Three lower bounds compared for a quadratic potential with a 1/r⁴ core in three dimensions

A particle in three dimensions has H = −∇² + V with V = r²/10 + 1/(2r⁴) (ħ²/2m = 1). E₀ is its lowest energy with angular momentum ℓ = 1. Bound E₀ by a solvable potential, by a factorization and by Temple's inequality.

Bounds are rounded outwards (lower ones down, upper ones up), and energy variances are rounded up. Gaps, percentages and ratios of misses come from the rounded numbers as printed.

Writing ψ = rYf(r), with Y a spherical harmonic, makes f a radial function in 5 dimensions, with ∇²f = f″ + 4f′/r and weight r⁴.

The Kratzer potential V₀ = 297/(64r²) − 125/(16r) has levels eₙ = −15625/(16(8n + 25)²). Since
  r⁴(V − V₀ − 89/30) = r⁶/10 − 89r⁴/30 + 125r³/16 − 297r²/64 + 1/2 = (r − 1/2)²[(r − 17/6)²(r²/10 + 2r/3 + 1/12) + 7r/432 + 1591/8640] + (1/8)(r − 89/60)² + 673/57600 ≥ 0
min–max gives E₀ ≥ −25/16 + 89/30 = 337/240.

For real W(r), integrating ‖f′ + Wf‖² by parts gives H = A†A + U, with A = d/dr + W and U = V + div W − W², where div W = W′ + 4W/r (it is enough to treat f that vanish near r = 0). As A†A ≥ 0, E₀ ≥ inf U, and a number lies under U if the difference can be written with no negative term. With W = ar, U = (1/10 − a²)r² + 5a + 1/(2r⁴), and inf U is largest near a = 0.313. For W = 5r/16,
  div W = 25/16 and W² = 25r²/256
  U = 3r²/1280 + 25/16 + 1/(2r⁴)
  r⁴(U − 397/250) = 3r⁶/1280 − 51r⁴/2000 + 1/2 = (3/1280)r²(r² − 8)² + (3/250)(r² − 25/4)² + 1/32 ≥ 0
so E₀ ≥ 397/250 = 1.588.

Let E₁ be the next level in this sector. The isotonic potential V₀ = 25r²/256 + 49/(256r²) has levels eₙ = (5/16)(4n + 41/8). Since
  r⁴(V − V₀ + 1/80) = 3r⁶/1280 + r⁴/80 − 49r²/256 + 1/2 = (r² − 4)²(3r²/1280 + 1/32) + 27r²/1280 ≥ 0
min–max gives E₁ ≥ 365/128 − 1/80 = 1817/640 > 14/5. If E₁ ≥ ρ, then (H − E₀)(H − ρ) ≥ 0, so a state of mean energy η < ρ and variance σ² gives Temple's bounds η − σ²/(ρ − η) ≤ E₀ ≤ η.

For f = φ = r² e^(−3r/2), (H + 9/4)f = (r²/10 + 12/r − 10/r² + 1/(2r⁴))φ. Averaging over the normalized φ², ⟨rⁿ⁺¹⟩/⟨rⁿ⟩ = (n + 9)/3, so ⟨1/r⁸⟩ = 729/4480, ⟨1/r⁶⟩ = 81/2240, ⟨1/r⁵⟩ = 81/2240, ⟨1/r⁴⟩ = 27/560, ⟨1/r³⟩ = 9/112, ⟨1/r²⟩ = 9/56, ⟨1/r⟩ = 3/8, ⟨r⟩ = 3, ⟨r²⟩ = 10 and ⟨r⁴⟩ = 440/3. Then
  (f, (H + 9/4)f) = ⟨r²/10 + 12/r − 10/r² + 1/(2r⁴)⟩ = 1 + 9/2 − 45/28 + 27/1120 = 4387/1120
  ‖(H + 9/4)f‖² = ⟨r⁴/100 + 12r/5 − 2 + 1441/(10r²) − 240/r³ + 100/r⁴ + 12/r⁵ − 10/r⁶ + 1/(4r⁸)⟩ = 22/15 + 36/5 − 2 + 12969/560 − 135/7 + 135/28 + 243/560 − 81/224 + 729/17920 = 831899/53760
so η = −9/4 + 4387/1120 = 1867/1120 and σ² = 831899/53760 − (4387/1120)² < 0.132. Thus E₀ ≥ 1867/1120 − 0.132/(14/5 − 1867/1120) > 1.550.

So 1.588 ≤ E₀ ≤ 1.667, a gap of 6.1% of the height above the bottom of the well (1.30). Numerically (uncertified) E₀ ≈ 1.6253. On the same scale the lower bounds 1.404, 1.588 and 1.550 miss it by 17%, 2.9% and 5.8%, and the upper by 3.2%. Here the factorization comes 0.0753/0.0373 ≈ 2.0 times closer than Temple's inequality.